Four spin-polarized fermions on Haldane's sphere at 2l = 13 with Gaussian repulsion in the n = 2 level

N = 4 spin-polarized fermions share the 14 orbitals of one Landau level on a sphere, a finite shell with l = 13/2. That is one flux quantum above the value 2l = (5/2) N + 2 of the conjugate Read–Rezayi ν = 2/5 state. With n_m the number of pairs of angular momentum 2l − m (m odd), and Haldane's pseudopotentials V_m as coefficients,
H = 0.158 n₁ + 0.126 n₃ + 0.09 n₅ + 0.049 n₇ + 0.023 n₉ + 0.011 n₁₁ + 0.007 n₁₃.
These are the rounded values for exp(−r²/2) in the n = 2 Landau level, with r the chord in magnetic lengths ℓ and radius √(9/2). There is no neutralizing background. Bound the ground-state energy E.

Bounds are rounded outwards (lower ones down, upper ones up), and the certificate's constant down. Gaps come from the printed numbers, and the shares of the excess are rounded to sum to 100%.

The 7 numbers n_m ≥ 0 sum to 6. Spread evenly over the pair states they give 0.5955, the mean energy of all 1,001 states. The occupations 11000000000011 of the L_z orbitals give E ≤ 0.4425. An unrestricted determinant (40 ms) gives E ≤ 0.4425. The best vector in 55 occupation states (10 ms) gives E ≤ 0.4128. Gaps to the best upper bound are given as shares of the 0.1827 gained below that mean.

Minimizing ⟨H⟩ over mean n_m, under conditions that every state obeys, bounds E from below. The rank-k density multipole has the square G_k = 4 + 2 Σ R_k(m) n_m ≥ 0, where the 6j symbol in R_k(m) = 14(−1)^m{13/2 13/2 13−m; 13/2 13/2 k} makes it a polynomial in x = (13 − m)(14 − m)/97.5 − 1: R₁ = x, R₂ = (195 x² + 2 x − 65)/128.
With G₁ alone, the minimum 0.4060 has n₁ = 135/68 and n₉ = 273/68, where R₁ ≈ 0.600, −0.795 and G₁ = 0. Dually, with rounded multipliers, every V_m ≥ 0.0999 + 0.0968 R₁, and Σ R_k n_m ≥ −2, so E ≥ 6·0.0999 − 2·0.0968 ≥ 0.4058.
With G₁, …, G₄ alone, the minimum 0.4062 has n₁ ≈ 2.00, n₉ ≈ 3.85 and n₁₁ ≈ 0.149, where R₄ ≈ −0.485, −0.284, 0.442 and G₁ = G₄ = 0. Dually, again with rounded multipliers, every V_m ≥ 0.1009 + 0.0972 R₁ + 0.0027 R₄, so E ≥ 6·0.1009 − 2·0.0999 ≥ 0.4056.
Each row gives the bound, and the multipole that its minimum violates most, both from unrounded n_m.
conditions | E ≥ | gap | worst multipole | time
G_k, k ≤ 1 | 0.4060 | 3.7% | G₄ = −0.21 | <1 ms
G_k, k ≤ 2 | 0.4060 | 3.7% | G₄ = −0.21 | <1 ms
G_k, k ≤ 3 | 0.4060 | 3.7% | G₄ = −0.21 | <1 ms
G_k, k ≤ 4 | 0.4062 | 3.6% | all ≥ 0 | <1 ms
Onsager's choice, subtracting the potential's own multipole expansion, gives 0.3555 (gap 31%).

A rounded certificate for the full linear program subtracts
0.0486 G₁ + 0.0013 G₄
from H, leaving the constant −0.19960 and pair energies ≥ 0.10094. So E ≥ 6·0.10094 − 0.19960 ≥ 0.4060. The best trial state's excess of 0.0068 over that sits, by unrounded values, in n₇ (47%), G₄ (36%), n₁₃ (8%) and n₃ (7%), with the other 2% in smaller terms. The unrounded certificate, which isn't printed, proves the stronger 0.4062.

For cubic O, O†O + OO† has no three-body part, so it constrains the n_m too. Its positivity for O = a†a†a† (T1: 15 blocks up to 2×2, 20 ms) leaves the bound as it is. Adding O = a†a†a (T2: 19 blocks up to 7×7, 50 ms) gives 0.4114 (gap 0.77%). In all, 0.4114 ≤ E ≤ 0.4128, with the lower bound from the run with T2, whose own certificate isn't printed.

The mean n_m at each optimum, and the structure factor from all the unrounded n_m (uncertified):
m | x | spread evenly | linear program | + T1, T2 | best trial
1 | 0.60 | 1.65 | 2.00 | 2.00 | 1.97
3 | 0.13 | 1.38 | 0 | 0.00 | 0.04
5 | −0.26 | 1.12 | 0 | 0.00 | 9×10⁻⁵
7 | −0.57 | 0.86 | 0 | 0.63 | 0.72
9 | −0.79 | 0.59 | 3.85 | 2.58 | 2.42
11 | −0.94 | 0.33 | 0.15 | 0.11 | 0.05
13 | −1.00 | 0.07 | 0 | 0.69 | 0.80
G_k/4 for k = 1, …, 12, linear program: 0, 1.96, 0.51, 0, 1.43, 0.03, 1.15, 1.29, 0.28, 1.53, 1.24, 0.07.
+ T1, T2: 0.00, 2.00, 0.34, 0.40, 0.82, 0.71, 0.63, 1.50, 0.29, 1.68, 0.69, 0.64.
Best trial: 0.00, 1.99, 0.33, 0.46, 0.75, 0.82, 0.54, 1.54, 0.26, 1.72, 0.60, 0.72.

Adding ⟨H⟩ ≤ 0.4128 and extremizing each quantity proves that every ground state has 1.87 ≤ ⟨n₁⟩ ≤ 2.04, ⟨n₃⟩ ≤ 0.16, 7.41 ≤ ⟨G₂⟩ ≤ 8.28 and G₁ ≤ 0.0272. As L(L + 1) = 48.75 G₁, its angular momentum is L = 0, out of a possible 20.